Bounds from closed walks for the Hubbard model on the two-leg ladder at n = 1

Spin-½ electrons move on an infinite one-dimensional lattice with sites A and B in each cell. Each cell's bonds, with the far end's cell offset in brackets, are of two types:
  α (legs): A–A(1), B–B(1), with t = 1
  β (rungs): A–B, with t = 2
Each site has three bonds.

  H = −Σ_bonds t T_ij + Σ_sites U d_i,

with T_ij = Σ_σ (c†_iσ c_jσ + h.c.), n_i = n_i↑ + n_i↓ and d_i = n_i↑ n_i↓. Here U = 16. There is n = 1 electron per site, and e is the ground-state energy per site. What do closed walks prove about e and ⟨d⟩?

Bounds are rounded outwards (lower ones down, upper ones up). Gaps come from the printed bounds, as does the percentage after “at least”, which is rounded down.

The Langer–Mattis bound. The lattice is bipartite, so averaging over particle–hole conjugation makes every ⟨n_iσ⟩ = ½. Then b_iσ = (2n_i,−σ − 1)c_iσ has {b, b†} = 1 and ⟨{c, b†}⟩ = 0, so c and b obey Pauli's principle as two orbitals would. Since d = (c†b + b†c)/4 + n_σ/2, H is quadratic in them apart from U/4 per site, and a level ε of the hopping matrix gives the block [[ε, 2], [2, 0]] for each spin. Filling the negative levels gives
  e ≥ 4 − avg √(ε² + 16),
where avg is the mean over that matrix's spectrum. The Fermi sea in a staggered magnetic field ±Δ has ⟨d_i⟩ = ¼ − m_i², m_i being its staggered shift of ⟨n_i↑⟩. With |U|m² ≥ 2Δm − Δ²/|U|,
  e ≤ 4 + Δ²/16 − avg √(ε² + Δ²).

At wave number k the levels solve ε² + (4 cos k)ε − 2 + 2 cos 2k = 0. Let w count the walks of j steps to each site, weighted by the product of their t. Then Σw², averaged over the start, is M_2j = avg ε^2j.
  From A (and likewise B), by j:
    1: 2 on B; 1 on A(−1), A(1). Σw² = 6.
    2: 6 on A; 4 on B(−1), B(1); 1 on A(−2), A(2). Σw² = 70.
    3: 20 on B; 15 on A(−1), A(1); 6 on B(−2), B(2); 1 on A(−3), A(3). Σw² = 924.
    4: 70 on A; 56 on B(−1), B(1); 28 on A(−2), A(2); 8 on B(−3), B(3); 1 on A(−4), A(4). Σw² = 12870.
    5: 252 on B; 210 on A(−1), A(1); 120 on B(−2), B(2); 45 on A(−3), A(3); 10 on B(−4), B(4); 1 on A(−5), A(5). Σw² = 184756.
    6: 924 on A; 792 on B(−1), B(1); 495 on A(−2), A(2); 220 on B(−3), B(3); 66 on A(−4), A(4); 12 on B(−5), B(5); 1 on A(−6), A(6). Σw² = 2704156.
So M_2 = 6, M_4 = 70, M_6 = 924, M_8 = 12870, M_10 = 184756 and M_12 = 2704156.

In x = ε², the square root has negative even derivatives and positive odd ones. So Gauss's quadrature overestimates its mean, and Radau's, with an extra node at x = 0, underestimates it.
  One Gauss node, at M_2: e ≥ 4 − √(6 + 16) ≥ −0.6905.
  One Radau node, at M_4/M_2 = 35/3 with weight M_2²/M_4 = 18/35, and Δ = 7.6: 4 + 3.61 − (17/35) × 7.6 − (18/35)√(35/3 + 57.76) gives e ≤ −0.3665.
More nodes are zeros of the orthogonal polynomials P_(j+1) = εP_j − a_j P_(j−1), with a_j = 6, 17/3, 161/51, 12723/2737, ≈3.5343, ≈4.3985. Numbers marked ≈ are rounded from exact fractions, which the later steps use. An equation with ≈ has rounded coefficients, and the nodes solve the exact one. Each sum is of weight × square root, and its bound is certified from unrounded values.
  Gauss, to M_6: 17x² − 252x + 322 = 0 at 1.41234 and 13.41119; 0.61766 × 4.17281 + 0.38234 × 5.42321 ≈ 4.65089, so e ≥ −0.6509.
  Radau, to M_8, Δ = 7.6: 161x² − 3135x + 11781 = 0 at 5.08670 and 14.38535; 0.35999 × 7.60000 + 0.34487 × 7.92759 + 0.29514 × 8.49384 ≈ 7.97678, so e ≤ −0.3667.
  Gauss, to M_10: 4241x³ − 97570x² + 532521x − 283910 = 0 at 0.59668, 7.55039 and 14.85929; 0.48131 × 4.07390 + 0.27289 × 4.85287 + 0.24580 × 5.55511 ≈ 4.65055, so e ≥ −0.6506.
  Radau, to M_12, Δ = 7.6: x³ − 27.405x² + 211.21x − 388.8 ≈ 0 at 2.68390, 9.54676 and 15.17425; 0.29800 × 7.60000 + 0.27262 × 7.77457 + 0.22162 × 8.20407 + 0.20776 × 8.54016 ≈ 7.97679, so e ≤ −0.3667.
Walks of 16, 24 or 32 steps give −0.6506 ≤ e ≤ −0.3667, in <0.1 s. By Radau's rule the lower formula is at most −0.6505.

Anderson's bound instead spreads one cell of H − μN over equivalent terms of an operator h on the sites A0 B0 A1 B1 A2 B2, numbered from 1, and takes its lowest level over all particle numbers. Sites are named by position, so B1 is site B of cell 1. The best weights, at μ = 8, round to
  h = −2(T_13 + T_24 + T_35 + T_46)/4 − 0.24(T_12 + T_56)/2 − 1.76 T_34 + 3.09(d_1 + d_2 + d_5 + d_6)/4 + 28.91(d_3 + d_4)/2 − 1.55(n_1 + n_2 + n_5 + n_6)/4 − 14.45(n_3 + n_4)/2.
With 0, 1, 2, … electrons the lowest levels are about 0.00, −9.04, −15.41, −15.92, −16.39, −16.74, −17.079, −16.74, −16.39, −15.93, −15.42, −9.05, 0.00. The proved minimum gives e ≥ [−17.0791 + 8 × 2]/2 ≥ −0.5396.
Below, U varies, and the best bounds' gap is relative to |upper bound|.
U | Langer–Mattis | cluster | upper bound | gap
4 | −1.3789 | −1.3119 | −1.1339 | 16%
8 | −1.0264 | −0.9170 | −0.6894 | 33%
16 | −0.6506 | −0.5396 | −0.3667 | 47%
32 | −0.3595 | −0.2848 | −0.1864 | 53%
64 | −0.1855 | −0.1444 | −0.0936 | 54%
The cluster is better in every row. At large U the two formulas tend to −12/|U| and −6/|U|.

At U = 16, a matrix-product state of bond dimension 100 improves the upper bound to −0.5275, so at least 56% of the gap between the two 32-step bounds lies on the upper side. Thus −0.5396 ≤ e ≤ −0.5275. The lower bound comes from the cluster, as worked above. Since e is concave in U with slope ⟨d⟩, the chord to U = 32 gives ⟨d⟩ ≥ (−0.2848 + 0.5275)/16 ≥ 0.015, and that to U = 8 gives ⟨d⟩ ≤ (−0.5275 + 0.9170)/8 ≤ 0.049. Uncertified, the lower formula's slope is 0.031, and the best trial state has 0.028.